From DQG towards DQG+T1+T2, one inequality at a time: hydrazoic acid (HNNN) with N2–N3 at 2.3 Å, (8e, 8o)

The model geometry is planar Cs, with these bond lengths in Å: N1–N2 1.23; N2–N3 1.13; N1–H 0.99. Angles: N1–N2–N3 180°, H–N1–N2 116°. From there N2–N3 is set to 2.3 Å, the pieces moving rigidly. H is the Coulomb Hamiltonian of 8 electrons in the 8 natural orbitals of a ¹A′ CASSCF/cc-pVDZ solution, with 7 inner orbitals (6 a′, 1 a″) kept full. This finite model is defined by its integrals in double precision, and its lower bounds say nothing about the continuum.

Orbitals (Cs labels; main atomic weights):
1 (a′): σ(N1–N2); N2 2s 50%, N1 2p 43%
2 (a′): on N2; N2 2p 58%, N2 2s 25%
3 (a″): N3 2pπ
4 (a′): in-plane π(N2–N3); N3 2p 50%, N2 2p 41%
5 (a′): in-plane π*(N2–N3); N3 2p 50%, N2 2p 42%
6 (a′): N3 2p
7 (a′): σ*(N1–N2); N2 2p 34%, N1 2p 30%, N1 2s 17%
8 (a″): π*(N1–N2); N2 2p 49%, N1 2p 35%, non-valence 15%

The determinant Φ with occupations |22220000⟩ lies at −163.4906 hartree. E is H's lowest singlet eigenvalue, in millihartree (mEh) from there, and −E will be called the correlation energy. Starting from the DQG lower bound, how much does each short violated inequality of type T1 or T2 buy?

Energy bounds are rounded outwards (lower ones down, upper ones up). The gaps and percentages that follow come from the printed numbers.

⟨H⟩ is linear in the one- and two-electron density matrices (the moments), so its minimum under conditions that every state obeys is a lower bound, here certified in interval arithmetic. The minimizing moments are called the optimum. With annihilators a, occupations n = a†a and their total N, ⟨B†B⟩ ≥ 0 for any linear combination B of monomials aa (D), a†a† (Q) or a†a (G). For aaa (T1) or a†aa (T2), the three-electron terms cancel in ⟨B†B + BB†⟩ ≥ 0. The moments are spin-invariant, and obey the sum rules ⟨X(N − 8)⟩ = ⟨XS_z⟩ = 0 for X = 1 or a†a.

Full CI (924 ¹A′ functions) gives a state Ψ with the leading weights |22220000⟩ 0.448, |22202000⟩ 0.292, |22020200⟩ 0.144, |22002200⟩ 0.098, |20220002⟩ 0.0018, |22021100⟩ 0.0012 and occupations 1.990, 1.981, 1.506, 1.206, 0.796, 0.495, 0.014, 0.013. With such a weight, Φ may lie well above the Hartree–Fock determinant, which would make relative gaps look smaller. Another singlet lies only about 4.5 mEh higher, so an optimum may resemble a mixture of states more than Ψ. Ψ proves E ≤ −233.504 and is numerically exact, so a lower bound's gap to that is its own slack. DQG gives E ≥ −246.72, a gap of 5.7% of the correlation energy, and DQG+T1+T2 gives E ≥ −234.144 (0.27%, in 4.2 s). Each step below finds a few monomials that expose a violation in the last optimum, imposes the condition on all their combinations (a small block of its matrix), and minimizes again. Progress is given as a share of the way from DQG to DQG+T1+T2. Moments are uncertified, and those of the DQG optimum include the occupations 1.984, 1.967, 1.481, 1.269, 0.760, 0.496, 0.017, 0.026.

Step 1. The optimum violates T2 on orbitals 3 [N3 2pπ], 4 [in-plane π(N2–N3)] and 5 [in-plane π*(N2–N3)]. Take B₁ = a†₃↓a₅↑a₃↑ and B₂ = a†₃↓a₄↑a₃↑ (braces are anticommutators).
rounded mean of | Ψ | DQG
{B₁†, B₁} = n₃↑(1−n₃↓)n₅↑ + (1−n₃↑)n₃↓(1−n₅↑) = n₃↓ − n₃↑n₃↓ + n₃↑n₅↑ − n₃↓n₅↑ | 0.000 | 0.025
{B₂†, B₂} = n₃↑(1−n₃↓)n₄↑ + (1−n₃↑)n₃↓(1−n₄↑) | 0.000 | 0.011
{B₁†, B₂} = [n₃↑(1−n₃↓) − (1−n₃↑)n₃↓]a†₅↑a₄↑ = (n₃↑ − n₃↓)a†₅↑a₄↑ | 0.000 | 0.050
In the last column the cross term's size exceeds the Cauchy–Schwarz limit √(0.025×0.011) = 0.017. For B = B₁ − B₂, ⟨B†B + BB†⟩ = 0.025 + 0.011 − 2×0.050 = −0.064, against 0.000 in Ψ. Then E ≥ −246.68, up by 0.04, and 0.3% of the way.

Step 2. The optimum violates T2 on orbitals 3 [N3 2pπ], 4 [in-plane π(N2–N3)] and 5 [in-plane π*(N2–N3)]. Take B₁ = a†₄↓a₅↑a₃↑ and B₂ = a†₃↓a₅↑a₄↑.
rounded mean of | Ψ | after step 1
{B₁†, B₁} = n₃↑(1−n₄↓)n₅↑ + (1−n₃↑)n₄↓(1−n₅↑) = n₄↓ − n₃↑n₄↓ + n₃↑n₅↑ − n₄↓n₅↑ | 0.443 | 0.383
{B₂†, B₂} = (1−n₃↓)n₄↑n₅↑ + n₃↓(1−n₄↑)(1−n₅↑) | 0.002 | −0.006
{B₁†, B₂} = −[n₅↑ + (1−n₅↑)]a†₃↑a†₃↓a₄↓a₄↑ = −a†₃↑a†₃↓a₄↓a₄↑ | −0.003 | −0.091
The last column's −0.006 for B₂ is already impossible, and the cross term makes it worse. For B = B₁ + 3B₂, ⟨B†B + BB†⟩ = 0.383 − 9×0.006 − 6×0.091 = −0.217, against 0.443 in Ψ. Then E ≥ −246.63, up by 0.05, and 0.7% of the way.

Step 3. The optimum violates T1 on orbitals 3 [N3 2pπ], 4 [in-plane π(N2–N3)], 5 [in-plane π*(N2–N3)] and 6 [N3 2p]. Take B₁ = a₆↑a₄↓a₃↑ and B₂ = a₆↑a₅↓a₃↑.
rounded mean of | Ψ | after step 2
{B₁†, B₁} = n₃↑n₄↓n₆↑ + (1−n₃↑)(1−n₄↓)(1−n₆↑) = 1 − n₃↑ − n₄↓ − n₆↑ + n₃↑n₄↓ + n₃↑n₆↑ + n₄↓n₆↑ | 0.001 | 0.030
{B₂†, B₂} = n₃↑n₅↓n₆↑ + (1−n₃↑)(1−n₅↓)(1−n₆↑) | 0.002 | 0.020
{B₁†, B₂} = [n₃↑n₆↑ − (1−n₃↑)(1−n₆↑)]a†₄↓a₅↓ = −(1 − n₃↑ − n₆↑)a†₄↓a₅↓ | 0.000 | −0.032
In the last column the cross term's size exceeds the Cauchy–Schwarz limit √(0.030×0.020) = 0.024. For B = B₁ + B₂, ⟨B†B + BB†⟩ = 0.030 + 0.020 − 2×0.032 = −0.014, against 0.003 in Ψ. Then E ≥ −246.62, up by 0.01, and 0.8% of the way.

Step 4. The optimum violates T1 on orbitals 4 [in-plane π(N2–N3)] and 5 [in-plane π*(N2–N3)]. Take B₁ = a₅↓a₅↑a₄↑ and B₂ = a₅↑a₄↓a₄↑.
rounded mean of | Ψ | after step 3
{B₁†, B₁} = n₄↑n₅↑n₅↓ + (1−n₄↑)(1−n₅↑)(1−n₅↓) = 1 − n₄↑ − n₅↑ − n₅↓ + n₄↑n₅↑ + n₄↑n₅↓ + n₅↑n₅↓ | 0.000 | 0.023
{B₂†, B₂} = n₄↑n₄↓n₅↑ + (1−n₄↑)(1−n₄↓)(1−n₅↑) | 0.001 | 0.012
{B₁†, B₂} = −[n₄↑n₅↑ − (1−n₄↑)(1−n₅↑)]a†₅↓a₄↓ = (1 − n₄↑ − n₅↑)a†₅↓a₄↓ | 0.000 | −0.023
In the last column the cross term's size exceeds the Cauchy–Schwarz limit √(0.023×0.012) = 0.017. For B = B₁ + B₂, ⟨B†B + BB†⟩ = 0.023 + 0.012 − 2×0.023 = −0.011, against 0.001 in Ψ. Then E ≥ −246.58, up by 0.04, and 1.1% of the way.

Step 5. The optimum violates T2 on orbitals 4 [in-plane π(N2–N3)], 5 [in-plane π*(N2–N3)] and 6 [N3 2p]. Take B₁ = a†₆↓a₅↑a₄↑, B₂ = a†₆↓a₆↑a₄↑ and B₃ = a†₆↓a₆↑a₅↑.
rounded mean of | Ψ | after step 4
{B₁†, B₁} = n₄↑n₅↑(1−n₆↓) + (1−n₄↑)(1−n₅↑)n₆↓ = n₆↓ + n₄↑n₅↑ − n₄↑n₆↓ − n₅↑n₆↓ | 0.001 | 0.035
{B₂†, B₂} = n₄↑n₆↑(1−n₆↓) + (1−n₄↑)(1−n₆↑)n₆↓ | 0.002 | 0.014
{B₃†, B₃} = n₅↑n₆↑(1−n₆↓) + (1−n₅↑)(1−n₆↑)n₆↓ | 0.001 | 0.007
{B₁†, B₂} = [n₄↑(1−n₆↓) − (1−n₄↑)n₆↓]a†₅↑a₆↑ = (n₄↑ − n₆↓)a†₅↑a₆↑ | 0.000 | −0.024
{B₁†, B₃} = −[n₅↑(1−n₆↓) − (1−n₅↑)n₆↓]a†₄↑a₆↑ = −(n₅↑ − n₆↓)a†₄↑a₆↑ | 0.000 | 0.015
{B₂†, B₃} = [n₆↑(1−n₆↓) − (1−n₆↑)n₆↓]a†₄↑a₅↑ = (n₆↑ − n₆↓)a†₄↑a₅↑ | 0.000 | 0.003
For B = B₁ + B₂ − B₃, the last column gives ⟨B†B + BB†⟩ = 0.035 + 0.014 + 0.007 − 2×0.024 − 2×0.015 − 2×0.003 = −0.028, against 0.004 in Ψ. Then E ≥ −246.57, up by 0.01, and 1.2% of the way.

Step 6. The optimum violates T1 on orbitals 3 [N3 2pπ], 4 [in-plane π(N2–N3)] and 5 [in-plane π*(N2–N3)]. Take B₁ = a₅↑a₃↓a₃↑, B₂ = a₅↓a₅↑a₄↑ and B₃ = a₅↑a₄↓a₄↑.
rounded mean of | Ψ | after step 5
{B₁†, B₁} = n₃↑n₃↓n₅↑ + (1−n₃↑)(1−n₃↓)(1−n₅↑) = 1 − n₃↑ − n₃↓ − n₅↑ + n₃↑n₃↓ + n₃↑n₅↑ + n₃↓n₅↑ | 0.444 | 0.405
{B₂†, B₂} = n₄↑n₅↑n₅↓ + (1−n₄↑)(1−n₅↑)(1−n₅↓) | 0.000 | 0.026
{B₃†, B₃} = n₄↑n₄↓n₅↑ + (1−n₄↑)(1−n₄↓)(1−n₅↑) | 0.001 | 0.019
{B₁†, B₂} = −[n₅↑ + (1−n₅↑)]a†₃↑a†₃↓a₅↓a₄↑ = −a†₃↑a†₃↓a₅↓a₄↑ | 0.000 | 0.004
{B₁†, B₃} = [n₅↑ + (1−n₅↑)]a†₃↑a†₃↓a₄↓a₄↑ = a†₃↑a†₃↓a₄↓a₄↑ | 0.003 | 0.068
{B₂†, B₃} = −[n₄↑n₅↑ − (1−n₄↑)(1−n₅↑)]a†₅↓a₄↓ = (1 − n₄↑ − n₅↑)a†₅↓a₄↓ | 0.000 | −0.022
For B = B₁ − 3B₂ − 4B₃, the last column gives ⟨B†B + BB†⟩ = 0.405 + 9×0.026 + 16×0.019 − 6×0.004 − 8×0.068 − 24×0.022 = −0.153, against 0.436 in Ψ. Then E ≥ −246.50, up by 0.07, and 1.7% of the way.

Step 7. The optimum violates T1 on orbitals 2 [on N2], 3 [N3 2pπ], 4 [in-plane π(N2–N3)], 5 [in-plane π*(N2–N3)] and 6 [N3 2p]. Take B₁ = a₅↑a₃↑a₂↑ and B₂ = a₆↑a₄↑a₃↑.
rounded mean of | Ψ | after step 6
{B₁†, B₁} = n₂↑n₃↑n₅↑ + (1−n₂↑)(1−n₃↑)(1−n₅↑) = 1 − n₂↑ − n₃↑ − n₅↑ + n₂↑n₃↑ + n₂↑n₅↑ + n₃↑n₅↑ | 0.296 | 0.286
{B₂†, B₂} = n₃↑n₄↑n₆↑ + (1−n₃↑)(1−n₄↑)(1−n₆↑) | 0.001 | 0.001
{B₁†, B₂} = −[n₃↑ + (1−n₃↑)]a†₂↑a†₅↑a₆↑a₄↑ = −a†₂↑a†₅↑a₆↑a₄↑ | 0.010 | 0.041
In the last column the cross term's size exceeds the Cauchy–Schwarz limit √(0.286×0.001) = 0.017. For B = B₁ − 5B₂, ⟨B†B + BB†⟩ = 0.286 + 25×0.001 − 10×0.041 = −0.099, against 0.221 in Ψ. Then E ≥ −246.39, up by 0.11, and 2.6% of the way.

Step 8. The optimum violates T1 on orbitals 2 [on N2], 3 [N3 2pπ], 6 [N3 2p] and 8 [π*(N1–N2)]. Take B₁ = a₆↑a₃↓a₂↑ and B₂ = a₈↓a₆↑a₂↑.
rounded mean of | Ψ | after step 7
{B₁†, B₁} = n₂↑n₃↓n₆↑ + (1−n₂↑)(1−n₃↓)(1−n₆↑) = 1 − n₂↑ − n₃↓ − n₆↑ + n₂↑n₃↓ + n₂↑n₆↑ + n₃↓n₆↑ | 0.001 | 0.014
{B₂†, B₂} = n₂↑n₆↑n₈↓ + (1−n₂↑)(1−n₆↑)(1−n₈↓) | 0.003 | −0.001
{B₁†, B₂} = −[n₂↑n₆↑ − (1−n₂↑)(1−n₆↑)]a†₃↓a₈↓ = (1 − n₂↑ − n₆↑)a†₃↓a₈↓ | 0.000 | −0.008
The last column's −0.001 for B₂ is already impossible, and the cross term makes it worse. For B = B₁ + 2B₂, ⟨B†B + BB†⟩ = 0.014 − 4×0.001 − 4×0.008 = −0.022, against 0.013 in Ψ. Then E ≥ −246.35, up by 0.04, and 2.9% of the way.

Some later steps, taken in the same way:
step | type | the block's lowest eigenvalue | E ≥ | of the way | gap over −E
10 | T2 | −0.0028 | −246.11 | 4.9% | 5.4%
15 | T1 | −0.0035 | −246.04 | 5.4% | 5.4%
20 | T2 | −0.0019 | −245.84 | 7.0% | 5.3%
30 | T2 | −0.0010 | −245.48 | 9.9% | 5.1%
40 | T1 | −0.0034 | −245.14 | 13% | 5.0%

At step 10, withdrawing the block of step 1, 2, 3, 4, 5, 6, 7 or 8 would cost 0.03, 0.03, under 0.01, under 0.01, 0.01, 0.08, 0.31 or 0.02 mEh. After step 40, the whole matrices still have an eigenvalue of −0.012 in T1 and −0.024 in T2.